# A lower bound from local energies: one N–F σ bond and two lone pairs of difluoramine with its F1–N and N–F3 bonds stretched to 1.85 Å

Difluoramine (F₂HN, SMILES FNF, with its heavy atoms numbered from the left), with its F1–N and N–F3 bonds stretched from 1.38 to 1.85 Å. We keep 6 electrons in 4 atom-centred combinations of RHF/cc-pVDZ orbitals, and freeze the other 20. They are 1 = p(F1), 2 = p′(F1), 3 = p(F1→N), 4 = p(N→F1). Only the Coulomb integrals (pp|qq) and the larger exchange integrals (pq|pq) are kept, and the mean field of the others is included in h.

H = Σ h_pq E_pq + ½ Σ (pq|rs) (E_pq E_rs − δ_qr E_ps), where E_pq = a†_p↑ a_q↑ + a†_p↓ a_q↓. It is defined by these rounded integrals, in units of 5 millihartree, with h_pq = h_qp and (pq|rs) = (qp|rs) = (rs|pq). Any others are zero.
h11 = −878, h22 = −875, h33 = −888, h44 = −441, h34 = −29
(11|11) = 182, (11|22) = 163, (11|33) = 164, (11|44) = 62, (22|22) = 180, (22|33) = 164, (22|44) = 63, (33|33) = 185, (33|44) = 71, (44|44) = 150
(12|12) = 9, (13|13) = 10, (23|23) = 10

Proved bounds are rounded outwards, and the gaps between them come from the printed numbers. Means, estimates and other approximate numbers below are rounded one at a time, so a list of them can miss its exact total in the last digit, and one that shows as zero may just be small. The bounds and gains that are used to compare choices come from unrounded coefficients, so a proof with rounded ones can differ from them. Choices that are combined are tuned again together, so their gains do not simply add.

The aim is to bound the lowest energy E with three up and three down electrons from below, using only a guess at the sizes of the ground state's amplitudes.

## A trial state

For an upper bound use a Gutzwiller state ψ. Start from the determinant with these molecular orbitals, given as unnormalized combinations of orbitals 1 to 4:
two electrons in each of (1, 0, 0, 0), (0, 1, 0, 0) and (0, 0, 10, 7)
Expand it in occupations of the original orbitals, and multiply each term by g_p for every doubly occupied p, with g = (1, 1, 0.5, 0.5).
Let z1 be the number of electrons in orbital 1 minus one, m1 its up electrons minus its down electrons, and so on. Summing exactly over the determinants of ψ gives, after rounding,
⟨z⟩ ≈ (1.00, 1.00, 0.15, −0.15)
⟨z²⟩ ≈ (1.00, 1.00, 0.24, 0.24)
The off-diagonal elements of h contribute −46.89 to its energy and the rest of H −2865.21, both rounded up, so E ≤ −2912.10.

## One square for each pair of determinants

Choose any positive number u_I for each determinant I. If H connects I and J by the element t, take the vector v = u_J |I⟩ ± u_I |J⟩, with the sign of t. The nonnegative operator |t| v v†/(u_I u_J) has that same element, and has |t| u_J/u_I and |t| u_I/u_J on its diagonal. Subtracting one of these for every such pair leaves a diagonal operator, with the values
e_I = H_II − Σ_J |H_IJ| u_J/u_I, summed over J ≠ I.
So E is at least the lowest of these local energies, which is Barta's inequality. The off-diagonal elements of H are the h_pq, for an electron that moves between p and q, and the exchange integrals (pq|pq), for two opposite spins that change places or a pair that moves. Measure the local energies from −2882, the lowest H_II, and write a determinant by what each orbital holds.

Taking every u = 1 gives Gershgorin's bound.

The lowest local energies are those of these determinants, and of any with the same sum:
|22↑↓⟩: 0 − 2·29 = −58
|2↑2↓⟩: 1 − 29 = −28
|↑22↓⟩: 3 − 29 = −26
So E ≥ −2882 − 58 = −2940. The mean local energy, weighted by u², is about 45.69.
That mean is the energy of u itself when the signs are ignored, so no choice of u can give a bound above it.

## Improving the guess

Raising u for a determinant raises its own local energy and lowers its neighbours'. So u should grow where the local energy is lowest. Take u to be a product of factors g^f, like a Jastrow factor, where each f is a simple function of the occupations. These are the families to try:
- each orbital's charge: z1, z2, z3, z4
- Gutzwiller factors: z1², z2², z3², z4²
- spins across the strong hops: m3 m4
- charges across the strong hops: z3 z4
- both ends of a strong hop charged: z3² z4²
- other pairs of charges: z1 z2, z1 z3, z2 z3, z2 z4
- other coupled spins: m1 m2, m1 m3, m2 m3
A family is promising if it accounts for much of the variation in the local energy. So each round shows the share of its variance, weighted by u², that a least-squares fit gains from the family. But the bound depends only on the lowest local energies, so a family helps only if it tells those determinants from their neighbours. The last column is the lowest local energy with that family added, when all the g are tuned to make it highest (computed, not proved). We take the best by that column, for up to four rounds. After each choice we tune the g with a preference for values near 1, round them, and then adjust them in steps of 0.01 to raise the bound. That preference, as well as the rounding, can leave the bound below the value in the table.

## Round 1

| family | share of the variance | lowest local energy |
| --- | --- | --- |
| each orbital's charge | 79% | −58.0 |
| Gutzwiller factors | 83% | −37.3 |
| spins across the strong hops | 29% | −37.3 |
| charges across the strong hops | 31% | −37.3 |
| both ends of a strong hop charged | 32% | −37.3 |
| other pairs of charges | 61% | −58.0 |
| other coupled spins | 41% | −58.0 |

Take Gutzwiller factors. Tuning, rounding and adjusting the g gives
u = 0.81^(z3²) · 0.8^(z4²)

The lowest local energies are those of these determinants, and of any with the same sum, where the ratios are shown rounded:
|22↑↓⟩: 0 − 58·0.648 ≈ −37.58
|2↑2↓⟩: 1 − 29·0.9877 ≈ −27.64
|2220⟩: 53 − 58·1.5432 ≈ −36.51
So E ≥ −2882 − 37.59 = −2919.59. The mean local energy, weighted by u², is about 31.76.

## Round 2

| family | share of the variance | lowest local energy |
| --- | --- | --- |
| each orbital's charge | 20% | −30.2 |
| spins across the strong hops | 1% | −37.3 |
| charges across the strong hops | 17% | −37.3 |
| both ends of a strong hop charged | 1% | −37.3 |
| other pairs of charges | 17% | −30.2 |
| other coupled spins | 1% | −37.3 |

Take each orbital's charge. Tuning, rounding and adjusting the g gives
u = 0.7^(z3²) · 0.71^(z4²) · 1.45^(z1) · 1.45^(z2) · 0.81^(z3) · 0.58^(z4)

The lowest local energies are those of these determinants, and of any with the same sum, where the ratios are shown rounded:
|22↑↓⟩: 0 − 29·0.69 − 29·0.36 ≈ −30.45
|2220⟩: 53 − 58·1.4407 ≈ −30.56
|2202⟩: 140 − 58·2.810 − 20·0.312 ≈ −29.22
So E ≥ −2882 − 30.57 = −2912.57. The mean local energy, weighted by u², is about −16.49.

## Round 3

| family | share of the variance | lowest local energy |
| --- | --- | --- |
| spins across the strong hops | 1% | −30.2 |
| charges across the strong hops | 1% | −30.2 |
| both ends of a strong hop charged | 1% | −30.2 |
| other pairs of charges | 1% | −30.2 |
| other coupled spins | 1% | −30.2 |

None of these beats the previous table's best by more than 2 millihartree, so stop.

## Where the slack is

The bound is about 0.47 below the upper bound. In ψ the squares account for 0.31 of that, and local energies above the lowest for 0.16. A perfect u would give about −2912.17 (computed, not proved), which is the lowest energy if every off-diagonal element of H is made negative. That is E itself, to these digits, so the fermions' signs cost nothing here.

## Result

So −2912.57 ≤ E ≤ −2912.10 is proved for this Hamiltonian. The window is 0.47 wide (about 2.4 millihartree). Diagonalizing in floating point gives E ≈ −2912.17, which isn't part of the proof.